A moment hierarchy for Fe₇Mo as a sulfide-bridged trigonal prism with both ends capped

Sites 1, 2, 3, 4 are Fe³⁺ (s = 5/2); sites 5, 6, 7 are Fe²⁺ (s = 2); site 8 is Mo³⁺ (s = 3/2). H = Σ J Sᵢ·Sⱼ over 15 bonds (model values, cm⁻¹):
J = 300 on 1–2, 1–3, 1–4, 2–3, 2–4, 3–4
J = 200 on 5–8, 6–8, 7–8
J = 100 on 2–5, 3–6, 4–7, 5–6, 5–7, 6–7
It has 648,000 states and 6 site symmetries. Enclose its ground-state energy E₀.

Bounds, including those in the coupled state's steps, are rounded outwards (lower ones down, upper ones up). Gaps and percentages come from the printed bounds.

Luttinger–Tisza. As a matrix, J + diag(μ) ⪰ 0 for μ = 312 on {1}, 379 on {2,3,4}, 229 on {5,6,7} and 355 on {8}. Then H + ½Σ μSᵢ² is a sum of squares, and E₀ ≥ −½Σ μ s(s+1) = −½(312×8.75 + 3×379×8.75 + 3×229×6 + 355×3.75) ≥ −9066.0. With s² instead, unentangled states have ⟨H⟩ ≥ −6301.5.

Or split H into solvable pieces and their symmetry images, and add up the minima. S(A) sums the spins on the sites A:
  150 S(1,2,3,4)² ≥ 0
  50 S(5,6,7,8)² ≥ 50×(1/2)×(3/2) = 37.5
  100 S₅·S(2,8) ≥ −100×2×(4 + 1) = −1000; likewise S₆·S(3,8) and S₇·S(4,8)
Pairs in several pieces get their full J: 2×100 = 200 on 5–8 (and pairs equivalent by symmetry). Subtract the squares' s(s+1) terms, 600×8.75 + 150×6 + 50×3.75 = 6337.5. So E₀ ≥ 37.5 − 3×1000 − 6337.5 = −9300.

From above, couple spins of sizes a and b to c (a ⊗ b → c), step by step. In a coupled state Sᵢ acts as gᵢS(A) (projection theorem), with g = 1 at first. Joining A to B adds the energy K times the product S(A)·S(B), where K = Σ J gᵢgⱼ over the bonds between them:
  Align S(2,4) to 5: g = 1/2, inner bonds 300×6.25 = 1875.
  Align S(5,7) to 4: g = 1/2, inner bonds 100×4 = 400.
  S(5,7) with S₈, 4 ⊗ 3/2 → 5/2: product (8.75 − 20 − 3.75)/2 = −7.5, K = 2×200×(1/2) = 200, energy −1500; g scales by (20 − 7.5)/8.75 = 10/7 and −3/7.
  S₃ with S(5,7,8), 5/2 ⊗ 5/2 → 5: product (30 − 8.75 − 8.75)/2 = 6.25, K = 0, energy 0; g scales by 1/2 and 1/2.
  S(3,5,7,8) with S₆, 5 ⊗ 2 → 3: product (12 − 30 − 6)/2 = −12, K = 100×(1/2) + 2×100×(5/14) + 200×(−3/14) = 550/7, energy −6600/7; g scales by (30 − 12)/12 = 3/2 and −1/2.
  S₁ with S(3,5,6,7,8), 5/2 ⊗ 3 → 11/2: product (35.75 − 8.75 − 12)/2 = 7.5, K = 300×(3/4) = 225, energy 1687.5; g scales by (8.75 + 7.5)/35.75 = 5/11 and 6/11.
  S(1,3,5,6,7,8) with S(2,4), 11/2 ⊗ 5 → 1/2: product (0.75 − 35.75 − 30)/2 = −32.5, K = 2×300×(5/11)×(1/2) + 2×300×(9/22)×(1/2) + 2×100×(45/154)×(1/2) = 22200/77, energy < −9370.1.
So E₀ ≤ 1875 + 400 − 1500 − 6600/7 + 1687.5 − 9370.1 < −7850.4, with S = 1/2.

Matrix-product states of spin 1/2 keeping 10, 30 and 70 multiplets (2 s) certify E₀ ≤ −7973.1, −8012.0 and −8023.1. From below, minimize ⟨H⟩ over moments that obey ⟨O†O⟩ ≥ 0 for O in a growing span of operators, and two commutator conditions that any ground state meets. Quadratics are Sᵢ·Sⱼ, Sᵢ×Sⱼ and the symmetric traceless tensors SᵢᵃSⱼᵇ (also with i = j). Gaps are relative to the best trial energy, −8023.1:
  the identity and the 8 spins, which is Luttinger–Tisza with the best μ (9 moments, <0.1 s): E₀ ≥ −9043.0, gap 13%
  + quadratics on the 15 bonds (78 moments, <0.1 s): E₀ ≥ −8200.8, gap 2.2%
  + quadratics on 27 pairs within distance 2 (100 moments, 0.2 s): E₀ ≥ −8168.6, gap 1.8%
  + quadratics on all 28 pairs (100 moments, 0.2 s): E₀ ≥ −8153.1, gap 1.6%
  + ⟨[H, Sᵢ·Sⱼ×Sₖ]⟩ = 0 (100 moments, 0.1 s): E₀ ≥ −8148.8, gap 1.6%
  + ⟨[O†, [H, O]]⟩ ≥ 0 (100 moments, 0.5 s): E₀ ≥ −8140.0, gap 1.5%
  + Sᵢ(Sⱼ·Sₖ) and Sᵢ·Sⱼ×Sₖ on connected sites (556 moments, 1 s): E₀ ≥ −8064.7, gap 0.52%
So −1008.09 ≤ E₀/8 ≤ −1002.88. Entanglement gains at least −6301.5 + 8023.1 = 1721.6 cm⁻¹, and the enclosure's width, 41.6, is 2.4% of that.

The quadratics gain 889.9 in reaching −8153.1. That bound falls to −8239.9 (10% of the gain lost) without Sᵢ·Sⱼ, falls to −8940.0 (88% of the gain lost) without Sᵢ×Sⱼ and falls to −8154.1 (under 1% of the gain lost) without the tensors.

Uncertified mean ⟨Sᵢ·Sⱼ⟩ in the last relaxation (trial state in brackets), for 25 of the 28 pairs:
  distance 1: −3.09 (−3.01) on 3 pairs like 1–2, −2.39 (−2.46) on 3 pairs like 2–3, −5.62 (−5.57) on 3 pairs like 2–5, −1.46 (−1.56) on 3 pairs like 5–6, −1.68 (−1.60) on 3 pairs like 5–8
  distance 2: 1.82 (1.75) on 3 pairs like 1–5, 1.47 (1.51) on 6 pairs like 2–6
  distance 3: −3.38 (−3.50) on 1–8
The pieces' gap of 16% arises as the trial state's unrounded correlations give 150 S(1,2,3,4)² ≈ 327 against 0, 50 S(5,6,7,8)² ≈ 139 against 37.5 and 100 S₅·S(2,8) ≈ −717 against −1000.

With ⟨H⟩ at most the trial energy, quadratics and commutators certify that in any ground state ⟨Sᵢ·Sⱼ⟩, averaged over the 3 pairs like 5–6, is in [−2.1, −0.15], out of [−6, 4]. Likewise S(S+1) ≤ 5.9, so the total spin is at most 3/2.